The equation of state of the extended Hubbard model on a two-dimensional net with hexagons and four sites per cell

Spin-½ electrons move on an infinite two-dimensional lattice with sites A, B, C and D in each cell. Each cell's bonds, with the far end's cell offset in brackets, are of four types:
  α: A–C, C–A(1,0)
  β: B–C, D–A(1,1)
  γ: B–D
  δ: A–C(0,1)
Coordination numbers are 4 for A and C, and 2 for B and D.

  H = Σ_bonds [−t T_ij + V n_i n_j] + Σ_sites U d_i,

with T_ij = Σ_σ (c†_iσ c_jσ + h.c.), n_i = n_i↑ + n_i↓ and d_i = n_i↑ n_i↓. Here t = 1, V = 3 and U = 10. Let e(n) be the ground-state energy per site at n electrons per site. What do bounds on it prove about the chemical potential, the charge gap at n = 3/2 and phase separation?

Bounds are rounded outwards (lower ones down, upper ones up), and the lines' intercepts down. Percentages come from the printed numbers.

Lower bounds come from Anderson's argument. In a symmetry-averaged state equivalent terms have equal means, so one cell of H − μ Σ n_i has the same mean as any cluster operator h with the same total coefficient for each type of term. That mean is at least the lowest level of h over all particle numbers, or the sum of these if several clusters share h. The equivalent sites are A ~ C and B ~ D. The coefficients are optimized on the sites A00 B00 C00 D00 (I) and A00 B00 C00 C01 (II), and then on A00 B00 C00 D00 C01 A10 A11 C11, in 3 s a point. Sites are named by position, so B10 is site B of cell (1,0). Upper bounds are from mean-field states or strips in matrix-product states of bond dimension up to 64. The gap between the two is given relative to the energy that the upper bound gains over uncorrelated sites, filled at random so as to minimize just the on-site terms.

At n = 3/2, with sites numbered from 1 as listed, the coefficients on four sites, at μ = 23.32, round to
  h on I = −0.11 T_13 − 0.42 T_23 − T_24 − 0.05 d_1 + 1.44 d_3 + 6.58 d_2 + 0.43 d_4 + 0.52 n_1 n_3 + 2.18 n_2 n_3 + 3 n_2 n_4 − 0.64 n_1 − 5.82 n_3 − 18.02 n_2 − 7.06 n_4.
  h on II = −1.89 T_13 − 1.58 T_23 − T_14 + 11.35 d_1 + 6.63 d_3 + 0.63 d_4 + 12.99 d_2 + 5.48 n_1 n_3 + 3.82 n_2 n_3 + 3 n_1 n_4 − 17.59 n_1 − 18.88 n_3 − 3.71 n_4 − 21.56 n_2.
With 0, 1, 2, … electrons the lowest levels are about 0.00, −18.12, −29.77, −31.34, −32.43, −33.032, −33.032, −33.022, −31.88 on I; 0.00, −22.44, −40.79, −51.92, −57.691, −57.715, −57.715, −54.23, −42.68 on II. The proved minima give e ≥ [−33.0324 − 57.7152 + 23.32 × 6]/4 ≥ 12.293.

The table's other lower bounds, including all those on 8 sites, come from separate certificates that are not shown. Unless stated otherwise, what follows uses the better lower bound in each row. Each certificate holds at every density, as a line of slope μ below e(n).
n | lower bound, 4 sites | lower bound, 8 sites | upper bound | uncorrelated sites | gap | the better bound's line
1/4 | −0.760 | −0.641 | −0.439 | 0.281 | 28% | −0.431 − 0.84n
1/2 | −0.756 | −0.448 | −0.257 | 1.125 | 14% | −1.566 + 2.236n
3/4 | 0.561 | 0.909 | 1.158 | 2.531 | 18% | −5.28 + 8.251n
1 | 3.109 | 3.494 | 3.941 | 4.500 | 80% | −8.846 + 12.34n
5/4 | 7.036 | 7.383 | 7.682 | 9.531 | 16% | −14.879 + 17.809n
3/2 | 12.293 | 12.612 | 12.915 | 15.125 | 14% | −23.208 + 23.88n
7/4 | 19.048 | 19.212 | 19.359 | 21.281 | 7.6% | −37.55 + 32.435n
Exactly, e(0) = 0 and e(2) = 28.

Since e is convex, its slopes on either side of n lie between those of any chords to a lower and a higher density. The best chords give:
  n = 1/4: μ ≥ (−0.641 − 0)/0.25 ≥ −2.57 and μ ≤ (−0.257 + 0.641)/0.25 ≤ 1.54
  n = 1/2: μ ≥ (−0.448 + 0.439)/0.25 ≥ −0.04 and μ ≤ (1.158 + 0.448)/0.25 ≤ 6.43
  n = 3/4: μ ≥ (0.909 + 0.257)/0.25 ≥ 4.66 and μ ≤ (3.941 − 0.909)/0.25 ≤ 12.13
  n = 1: μ ≥ (3.494 − 1.158)/0.25 ≥ 9.34 and μ ≤ (7.682 − 3.494)/0.25 ≤ 16.76
  n = 5/4: μ ≥ (7.383 − 3.941)/0.25 ≥ 13.76 and μ ≤ (12.915 − 7.383)/0.25 ≤ 22.13
  n = 3/2: μ ≥ (12.612 − 7.682)/0.25 ≥ 19.72 and μ ≤ (19.359 − 12.612)/0.25 ≤ 26.99
  n = 7/4: μ ≥ (19.212 − 12.915)/0.25 ≥ 25.18 and μ ≤ (28 − 19.212)/0.25 ≤ 35.16
The charge gap at n = 3/2, the jump of the slope, is at most 26.99 − 19.72 = 7.27. Chords cannot show that it is positive.

If two densities coexist, e is linear between them. That rules out these pairs, and any that enclose them:
  0 and 1/2: mixed with weights 1/2 and 1/2, they have energy at least −0.224, but e(1/4) ≤ −0.439;
  1/4 and 3/4: mixed with weights 1/2 and 1/2, they have energy at least 0.134, but e(1/2) ≤ −0.257;
  1/2 and 1: mixed with weights 1/2 and 1/2, they have energy at least 1.523, but e(3/4) ≤ 1.158;
  3/4 and 5/4: mixed with weights 1/2 and 1/2, they have energy at least 4.146, but e(1) ≤ 3.941;
  1 and 3/2: mixed with weights 1/2 and 1/2, they have energy at least 8.053, but e(5/4) ≤ 7.682;
  5/4 and 7/4: mixed with weights 1/2 and 1/2, they have energy at least 13.297, but e(3/2) ≤ 12.915;
  3/2 and 2: mixed with weights 1/2 and 1/2, they have energy at least 20.306, but e(7/4) ≤ 19.359.

At a given μ the density minimizes e − μn. A line a + sn and a trial value Φ of e − μn then require a + (s − μ)n ≤ Φ.
  At μ = 6 the state with n = 3/4 reaches −3.342, so n ≥ (−3.342 + 1.566)/(2.236 − 6) ≥ 0.47 and n ≤ (−3.342 + 5.280)/(8.251 − 6) ≤ 0.87.
  At μ = 12.5 the state with n = 1 reaches −8.559, so n ≥ (−8.559 + 5.280)/(8.251 − 12.5) ≥ 0.77 and n ≤ (−8.559 + 14.879)/(17.809 − 12.5) ≤ 1.20.
  At μ = 19 the state with n = 5/4 reaches −16.068, so n ≥ (−16.068 + 8.846)/(12.34 − 19) ≥ 1.08 and n ≤ (−16.068 + 23.208)/(23.88 − 19) ≤ 1.47.
  At μ = 26 the state with n = 7/4 reaches −26.141, so n ≥ (−26.141 + 23.208)/(23.88 − 26) ≥ 1.38 and n ≤ (−26.141 + 37.550)/(32.435 − 26) ≤ 1.78.